Random isotopes in a harmonic breathing kagome lattice: the zero-point energy

Atoms of mass 1 on the infinite breathing kagome lattice (up and down triangles share corners) have one displacement x each. A site has 2 up bonds and 2 down bonds. A bond costs ½K(x_i − x_j)², with K = 4 (up) and 1 (down). Independently, with probability 1/3, each atom has its mass multiplied by 1/4.
Bound the quantum ground-state energy per atom, e, with ħ = 1.

Bounds and ranges, including those in percent, are rounded outwards (lower ends down, upper ends up). Gaps and other percentages come from the printed bounds.

Let ξ = 1 or 4 be the factor on an atom's inverse mass, so that ξ_k = ⟨ξᵏ⟩ = 2, 6, 22, 86, 342. With D the force-constant matrix in mass-weighted coordinates, e = ½ tr √D per atom. This is 1.4689 to 1.4691 if every ξ = 1, and 2.9379 to 2.9381 if every ξ = 4. It is jointly concave in the ξ's and, as a trace norm, jointly convex in their square roots. By Jensen's inequality, the uniform crystal with ξ = 2 gives e ≤ 2.078, and that with ξ = 16/9 = ⟨√ξ⟩² gives e ≥ 1.958. The latter is also the energy of two pure domains, up to rounding.

At most μ₀ = 1 mode per atom can have ω > 0. The moments μ_k = tr Dᵏ per atom are sums over closed walks on the atoms. Staying has the weight 10/m, and stepping along a bond −K/m. Using one atom j times brings a factor ξ_j:
μ₁ = 10ξ₁ = 20
μ₂ = 100ξ₂ + 34ξ₁² = 736
μ₃ = 1000ξ₃ + 1020ξ₁ξ₂ − 130ξ₁³ = 33200
μ₄ = 10000ξ₄ + 13600ξ₁ξ₃ + 7314ξ₂² − 3916ξ₁²ξ₂ = 1627720
μ₅ = 100000ξ₅ + 170000ξ₁ξ₄ + 195700ξ₂ξ₃ − 32900ξ₁²ξ₃ − 43150ξ₁ξ₂² − 1600ξ₁³ξ₂ = 83193600

Now 2e sums ω over the modes, and μ_k sums ω²ᵏ. By Hölder's inequality, e ≤ ½√(μ₀μ₁) ≤ 2.2361 and e ≥ ½√(μ₁³/μ₂) ≥ 1.6484. Polynomials that are nonnegative for ω ≥ 0 and have no odd power beyond ω, summed over the modes, do better:
(ω − 3)²(ω − 7)²(ω² + 20ω + 121) = ω⁶ − 137ω⁴ + 9223ω² − 42000ω + 53361 ≥ 0, so 84000e ≤ 53361μ₀ + 9223μ₁ − 137μ₂ + μ₃, or e ≤ 2.0261.
ω(ω − 4)²(ω − 7)²(149ω³ + 3278ω² + 25589ω + 74536) = 149ω⁸ − 20154ω⁶ + 987029ω⁴ − 25852400ω² + 58436224ω ≥ 0, so 116872448e ≥ 25852400μ₁ − 987029μ₂ + 20154μ₃ − 149μ₄, or e ≥ 1.8582.

Such polynomials with n double roots need the moments up to μ_2n, and the best roots are Gauss nodes. The moments are exact, from an expansion in the fluctuations of ξ with the listed number of terms.
n | μ_2n/μ_(2n−1) | terms | e ≥ | e ≤ | gap/upper bound | seconds from n − 1 to n
2 | 49.0 | 172 | 1.859 | 2.025 | 8.2% | 0.002
3 | 52.4 | 926 | 1.907 | 1.992 | 4.3% | 0.003
4 | 54.2 | 4646 | 1.936 | 1.976 | 2.0% | 0.007
5 | 55.2 | 22726 | 1.9561 | 1.9732 | 0.87% | 0.03
6 | 56.0 | 108972 | 1.9603 | 1.9722 | 0.60% | 0.2
8 | 56.8 | 2363266 | 1.9645 | 1.9701 | 0.28% | 6
In all, 1.9645 ≤ e ≤ 1.9701.

The random mixture lies 0.2% to 0.6% above two pure domains, so zero-point motion strictly favours demixing. At other probabilities, with n = 7 or the domains for the lower bound:
probability | μ₁ | μ₂ | e ≥ | e ≤ | excess over domains
0.1 | 13 | 307.46 | 1.6158 (domains) | 1.6217 | at most 0.37%
0.25 | 17.5 | 579.125 | 1.8385 | 1.8465 | 0.1% to 0.6%
0.5 | 25 | 1062.5 | 2.2092 | 2.2168 | 0.2% to 0.7%
0.75 | 32.5 | 1584.125 | 2.5752 | 2.5813 | 0.1% to 0.5%
0.9 | 37 | 1915.46 | 2.7923 | 2.7966 | 0.03% to 0.21%